Seven quantum particles joined as a network of 9 bonds: bounds from springs

Seven distinguishable particles of mass 1, except that number 7 has mass 2, move in the one-dimensional continuum at zero total momentum. They are bonded along 12, 15, 16, 23, 26, 34, 36, 45, 57, and H = Σpᵢ²/2mᵢ + Σ_bonds v(r), with ħ = 1. Bound the ground-state energy E for v = ln r and v = r⁴.

Bounds are rounded outwards (lower ones down, upper ones up), and the constants in their formulas in the safe direction; error margins can move even an exact value by one in its last digit. Percentages come from the printed numbers.

If the kinetic energy is at least Σap², with each p conjugate to its bond, then E is at least the sum of the lowest levels e(a) of ap² + v. The naive split divides each particle's 1/2m equally among its bonds. Any springs kr²/2 on the bonds give a split that wastes nothing: if their ground state has ⟨r²⟩ = (1/2)D on a bond, then a = kD²/2 and p = Σₗ⟨rₗ·r⟩pₗ/⟨r²⟩ (optimized Hall–Post). In the tables D, a and e are rounded down in turn, and sums count each bond of a row. For k = 1 the normal modes' z = ω² solve (z − 4)(2z⁵ − 27z⁴ + 132z³ − 282z² + 250z − 64) = 0, and are 0.417, 1.53, 2.41, 4, 4.36, 4.79, so Σω = ΣD ≈ 9.71.
bonds | naive a | D | a
12, 16 | 1/6 + 1/6 = 1/3 | 1.03771 | 0.53842
15 | 1/6 + 1/6 = 1/3 | 1.12313 | 0.63071
23, 36 | 1/6 + 1/6 = 1/3 | 1.04015 | 0.54095
26 | 1/6 + 1/6 = 1/3 | 0.99999 | 0.49999
34 | 1/6 + 1/4 = 5/12 | 1.16966 | 0.68405
45 | 1/4 + 1/6 = 5/12 | 1.16338 | 0.67672
57 | 1/6 + 1/4 = 5/12 | 1.09736 | 0.60209

For v = ln r, scaling gives e(a) ≥ −0.529838 + (ln a)/2. The best springs obey k ∝ 1/D, solved by iteration (0.05 s) and rounded.
bond | naive e | e at k = 1 | tuned k | D | a | e
12 (×2) | −1.0792 | −0.8394 | 0.95 | 1.06919 | 0.54300 | −0.8352
15 | −1.0792 | −0.7603 | 0.83 | 1.22627 | 0.62405 | −0.7657
23 (×2) | −1.0792 | −0.8371 | 0.94 | 1.07687 | 0.54503 | −0.8333
26 | −1.0792 | −0.8765 | 1 | 1.01404 | 0.51413 | −0.8625
34 | −0.9676 | −0.7198 | 0.77 | 1.31320 | 0.66393 | −0.7347
45 | −0.9676 | −0.7251 | 0.77 | 1.31173 | 0.66244 | −0.7358
57 | −0.9676 | −0.7836 | 0.85 | 1.19368 | 0.60557 | −0.7807
Summing over bonds gives E ≥ −9.3780 (naive), −7.2183 (k = 1) and −7.2164 (tuned k). Parabolas α + 3.89 kr²/2 that touch v lie above it, so envelope theory gives Σα + (1/2)Σω ≤ −10.0638 + 4.5619 × √3.89, and E ≤ −1.0663. A Gaussian with variances sD has ⟨H⟩ ≤ 1.1405/s + 4.5 ln s − 5.1062, so E ≤ −6.7829 at s = 0.253. Write it as exp(−ρ²/4s). Any function of this hyperradius ρ sees at most −0.76034∇² + 9 ln ρ − 12.377 in 6 dimensions, the operator that reproduces those terms, so E ≤ −6.8981.
Thus −7.2164 ≤ E ≤ −6.8981. Relative to ⟨T⟩ = 4.5, the three splits fall short by 55%, 7.1% and 7.1%, and the envelope misses by 130%. Tuning the springs closes under 1% of the gap left at k = 1.

For v = r⁴, scaling gives e(a) ≥ 1.06036 a^(2/3). The best springs obey k ∝ D, solved by iteration (0.05 s) and rounded.
bond | naive e | e at k = 1 | tuned k | D | a | e
12 (×2) | 0.5097 | 0.70177 | 0.92 | 1.08097 | 0.53750 | 0.70098
15 | 0.5097 | 0.77984 | 0.97 | 1.14366 | 0.63435 | 0.78283
23 (×2) | 0.5097 | 0.70397 | 0.92 | 1.08280 | 0.53932 | 0.70256
26 | 0.5097 | 0.66797 | 0.89 | 1.05117 | 0.49170 | 0.66057
34 | 0.5915 | 0.82321 | 1 | 1.17741 | 0.69314 | 0.83048
45 | 0.5915 | 0.81732 | 0.99 | 1.17286 | 0.68092 | 0.82069
57 | 0.5915 | 0.75606 | 0.95 | 1.12412 | 0.60023 | 0.75451
Summing over bonds gives E ≥ 4.8327 (naive), 6.65588 (k = 1) and 6.65616 (tuned k). Parabolas α + 1.77 kr²/2 that touch v lie below it, so envelope theory gives Σα + (1/2)Σω ≥ −1.5667 + 4.7163 × √1.77, and E ≥ 4.7079. A Gaussian with variances sD has ⟨H⟩ ≤ 1.1791/s + 33.362 s², so E ≤ 6.7903 at s = 0.26. Functions of its hyperradius see at most −0.78607∇² + 0.69505 ρ⁴ in 6 dimensions, so E ≤ 6.7361.
Thus 6.65616 ≤ E ≤ 6.7361. Relative to the best upper bound, the three splits fall short by 28%, 1.2% and 1.2%, and the envelope misses by 30%. Tuning the springs closes under 1% of the gap left at k = 1.